Free energy of a lattice gas with plaquette interactions

Each site of the infinite square lattice is empty (0) or occupied (1). Every 2×2 block has Boltzmann weight 1 with no particle, one particle or three particles; 2 with just a pair along x or just a diagonal pair; and is otherwise forbidden. Bound κ = lim Z^(1/N), where Z sums these weights on a rectangle of N sites with free boundaries. The free energy per site is −kT ln κ.

Bounds are rounded outwards (lower ones down, upper ones up), and the gaps between them come from the printed numbers.

Let λₙ and μₙ be the growth factors of Z per row on an open strip and on a cylinder, with rows of n sites along x. Building Z column by column instead uses a matrix S that is symmetric, because the weights are mirror symmetric. Rayleigh's principle for S, with half of a strip as trial vector, gives κ^(n−m) ≥ λₙ/λₘ for odd m < n, and tr Sⁿ gives κⁿ ≤ μₙ for even n (Calkin–Wilf).

Each growth factor is the top eigenvalue of a transfer matrix T. Rows equivalent under spatial symmetry form one class. Entry (i, j) sums the weights of all rows of class j that can follow one of class i. Rows that are forbidden, or that nothing can follow, are left out.

Strip of 1, on 0, 1: T = [1 1; 1 1], so λ₁ = 2.
Strip of 2, on 00, 01, 11: T = [1 2 2; 1 2 1; 2 2 0] has the characteristic factor x³ − 3x² − 6x + 2, so λ₂ ≈ 4.2899.
Cylinder of 2, joined both ways round, on 00, 01, 11: T = [1 2 4; 1 4 1; 4 2 0] has the characteristic factor x³ − 5x² − 16x + 50, so μ₂ ≈ 6.2800.
Strip of 3, on 000, 001, 010, 011, 101, 111: T = [1 2 1 4 1 4; 1 1 2 5 0 2; 1 4 0 0 4 1; 2 5 0 1 2 0; 1 0 4 4 0 1; 4 4 1 0 1 0] maps (25, 21, 19, 20, 19, 21) to (269, 226, 206, 213, 202, 222), so 222/21 ≤ λ₃ ≤ 206/19. Numerically, λ₃ ≈ 10.707.
Cylinder of 3, on 000, 001, 011, 111: T = [1 3 6 8; 1 4 8 2; 2 8 4 0; 8 6 0 0] maps (22, 18, 17, 19) to (330, 268, 256, 284), so 268/18 ≤ μ₃ ≤ 256/17. Numerically, μ₃ ≈ 14.972.
Strip of 4, on 0000, 0001, 0010, 0011, 0101, 0110, 0111, 1001, 1011, 1111: T = [1 2 2 4 2 2 8 1 4 8; 1 1 3 3 2 4 10 0 1 4; 1 3 2 4 4 0 1 2 8 2; 2 3 4 8 2 1 2 1 4 0; 1 2 4 2 8 0 2 0 4 1; 2 8 0 2 0 0 0 8 4 0; 4 10 1 2 2 0 0 4 1 0; 1 0 4 2 0 8 8 0 0 2; 2 1 8 4 4 2 1 0 2 0; 8 8 4 0 2 0 0 2 0 0] maps (32, 27, 25, 26, 22, 23, 24, 23, 23, 25) to (837, 711, 659, 683, 579, 608, 634, 610, 599, 662), so 599/23 ≤ λ₄ ≤ 610/23. Numerically, λ₄ ≈ 26.312.
Cylinder of 4, on 0000, 0001, 0011, 0101, 0111, 1111: T = [1 4 8 2 16 16; 1 5 8 4 17 4; 2 8 18 0 8 0; 1 8 0 16 8 1; 4 17 8 4 1 0; 16 16 0 2 0 0] maps (16, 13, 12, 11, 12, 13) to (586, 477, 448, 405, 437, 486), so 437/12 ≤ μ₄ ≤ 486/13. Numerically, μ₄ ≈ 36.833.
Cylinder of 6, on 000000, 000001, 000011, 000101, 000111, 001001, 001011, 001111, 010101, 010111, 011011, 011111, 111111: T = [1 6 12 6 24 3 24 48 2 24 12 96 64; 1 7 12 9 21 4 32 36 4 33 16 76 16; 2 12 22 8 36 8 38 72 0 8 8 32 0; 1 9 8 20 20 4 32 8 16 72 0 33 4; 4 21 36 20 72 1 16 32 4 16 1 4 0; 1 8 16 8 2 8 64 16 0 0 64 32 4; 2 16 19 16 8 16 76 17 0 16 16 8 0; 8 36 72 8 32 8 34 4 0 8 0 0 0; 1 12 0 48 12 0 0 0 64 48 0 12 1; 4 33 8 72 16 0 32 8 16 4 4 1 0; 4 32 16 0 2 64 64 0 0 8 8 0 0; 16 76 32 33 4 16 16 0 4 1 0 0 0; 64 96 0 24 0 12 0 0 2 0 0 0 0] maps (42, 34, 32, 28, 31, 28, 27, 29, 24, 26, 26, 28, 31) to (9322, 7581, 7186, 6296, 6864, 6212, 5981, 6546, 5317, 5774, 5766, 6330, 7008), so 6864/31 ≤ μ₆ ≤ 6330/28. Numerically, μ₆ ≈ 223.29.

Each eigenvalue lies between a Rayleigh quotient and the largest ratio (Tv)ᵢ/vᵢ of a positive vector (Collatz–Wielandt), and what follows uses those enclosures unrounded, or the exact values. The table takes the best m, and gives the least gap so far in ln κ over the estimated entropy, Δ ≈ 0.441 per site.
n | m | κ ≥ | κ ≤ | gap/Δ | time
2 | 1 | 2.1449 | 2.5060 | 35% | <0.01 s
3 | 1 | 2.3137 | – | 18% | <0.01 s
4 | 3 | 2.4575 | 2.4636 | 0.56% | <0.01 s
5 | 3 | 2.4605 | – | 0.29% | <0.01 s
6 | 5 | 2.46297 | 2.46308 | 0.010% | <0.01 s
7 | 5 | 2.463019 | – | 0.0056% | <0.01 s
8 | 7 | 2.4630627 | 2.4630647 | 0.00018% | <0.01 s
9 | 7 | 2.4630635 | – | 0.00011% | <0.01 s
10 | 9 | 2.463064438 | 2.463064480 | 3.9×10⁻⁶% | 0.03 s
11 | 9 | 2.463064456 | – | 2.2×10⁻⁶% | 0.01 s

Parity matters here: λ₃/λ₂ = 2.496 exceeds κ. Strips and cylinders with rows along y give 2.4630 ≤ κ ≤ 2.4665 up to n = 10.

Altogether 2.463064456 ≤ κ ≤ 2.463064480, so 0.9014062885 ≤ ln κ ≤ 0.9014062983. With all weights raised to the powers 1 ∓ 0.0002, μ₁₀ gives κ ≤ 2.462837852 and κ ≤ 2.463291150. As ln κ is convex in that power, chords to κ ≥ 2.463064456 bound its slope, the mean log weight per site: 0.46002 ≤ ⟨ln w⟩ ≤ 0.46017. So the entropy has 0.44123 ≤ ln κ − ⟨ln w⟩ ≤ 0.44139.